Seven quantum particles joined as a network of 11 bonds: bounds from springs

Seven distinguishable particles of mass 1 move in the two-dimensional continuum at zero total momentum. They are bonded along 12, 16, 23, 26, 27, 34, 37, 45, 56, 57, 67, and H = Σpᵢ²/2mᵢ + Σ_bonds v(r), with ħ = 1. Bound the ground-state energy E for v = −1/√r and v = r^(3/2).

Bounds are rounded outwards (lower ones down, upper ones up), and the constants in their formulas in the safe direction. Percentages come from the printed numbers.

If the kinetic energy is at least Σap², with each p conjugate to its bond, then E is at least the sum of the lowest levels e(a) of ap² + v. The naive split divides each particle's 1/2m equally among its bonds. Any springs kr²/2 on the bonds give a split that wastes nothing: if their ground state has ⟨r²⟩ = D on a bond, then a = kD²/2 and p = Σₗ⟨rₗ·r⟩pₗ/⟨r²⟩ (optimized Hall–Post). In the tables D, a and e are rounded down in turn, and sums count each bond of a row. For k = 1 the normal modes' z = ω² solve (z² − 6z + 6)(z² − 8z + 14)² = 0, and are 1.27, 2.59, 2.59, 4.73, 5.41, 5.41, so Σω = ΣD ≈ 11.17.
bonds | naive a | D | a
12, 16 | 1/4 + 1/8 = 3/8 | 1.069946 | 0.572392
23, 56 | 1/8 + 1/6 = 7/24 | 1.008126 | 0.508159
26 | 1/8 + 1/8 = 1/4 | 0.915800 | 0.419344
27, 67 | 1/8 + 1/8 = 1/4 | 0.921901 | 0.424950
34, 45 | 1/6 + 1/4 = 5/12 | 1.137867 | 0.647370
37, 57 | 1/6 + 1/8 = 7/24 | 0.989822 | 0.489873

For v = −1/√r, scaling gives e(a) ≥ −0.645655/a^(1/3). The best springs obey k ∝ 1/D^(5/4), solved by iteration (0.07 s) and rounded.
bond | naive e | e at k = 1 | tuned k | D | a | e
12 (×2) | −0.8954 | −0.7777 | 0.74 | 1.2142 | 0.5454 | −0.7903
23 (×2) | −0.9736 | −0.8091 | 0.84 | 1.0983 | 0.5066 | −0.8100
26 | −1.0250 | −0.8627 | 0.99 | 0.9582 | 0.4544 | −0.8399
27 (×2) | −1.0250 | −0.8588 | 1 | 0.9519 | 0.4530 | −0.8407
34 (×2) | −0.8645 | −0.7464 | 0.61 | 1.4097 | 0.6061 | −0.7630
37 (×2) | −0.9736 | −0.8191 | 0.86 | 1.0771 | 0.4988 | −0.8142
Summing over bonds gives E ≥ −10.4892 (naive), −8.8849 (k = 1) and −8.8763 (tuned k). Parabolas α + 0.185 kr²/2 that touch v lie above it, so envelope theory gives Σα + Σω ≤ −10.8246 + 10.0675 × √0.185, and E ≤ −6.4944. A Gaussian with variances sD has ⟨H⟩ ≤ 2.5169/s − 11.018/s^(1/4), so E ≤ −8.5157 at s = 0.887. Write it as exp(−ρ²/4s). Any function of this hyperradius ρ sees at most −0.83897∇² − 19.957/√ρ in 12 dimensions, the operator that reproduces those terms, so E ≤ −8.5850.
Thus −8.8763 ≤ E ≤ −8.5850. Relative to the best upper bound, the three splits fall short by 22%, 3.5% and 3.4%, and the envelope misses by 24%. Tuning the springs closes 3% of the gap left at k = 1.

For v = r^(3/2), scaling gives e(a) ≥ 1.88446 a^(3/7). The best springs obey k ∝ 1/D^(1/4), solved by iteration (0.06 s) and rounded.
bond | naive e | e at k = 1 | tuned k | D | a | e
12 (×2) | 1.237 | 1.483683 | 0.96 | 1.088531 | 0.568751 | 1.479631
23 (×2) | 1.111 | 1.409894 | 0.97 | 1.021664 | 0.506241 | 1.407611
26 | 1.040 | 1.298468 | 1 | 0.921963 | 0.425007 | 1.305954
27 (×2) | 1.040 | 1.305879 | 1 | 0.926435 | 0.429140 | 1.311382
34 (×2) | 1.294 | 1.564056 | 0.94 | 1.169359 | 0.642678 | 1.559187
37 (×2) | 1.111 | 1.387923 | 0.98 | 1.001611 | 0.491580 | 1.389994
Summing over bonds gives E ≥ 12.626 (naive), 15.601338 (k = 1) and 15.601564 (tuned k). Parabolas α + 1.63 kr²/2 that touch v lie above it, so envelope theory gives Σα + Σω ≤ 2.335 + 11.009 × √1.63, and E ≤ 16.391. A Gaussian with variances sD has ⟨H⟩ ≤ 2.75211/s + 17.3807 s^(3/4), so E ≤ 15.618 at s = 0.411. Functions of its hyperradius see at most −0.917370∇² + 2.73759 ρ^(3/2) in 12 dimensions, so E ≤ 15.614.
Thus 15.601564 ≤ E ≤ 15.614. Relative to the best upper bound, the three splits fall short by 19%, 0.081% and 0.080%, and the envelope misses by 5.0%. Tuning the springs closes 2% of the gap left at k = 1.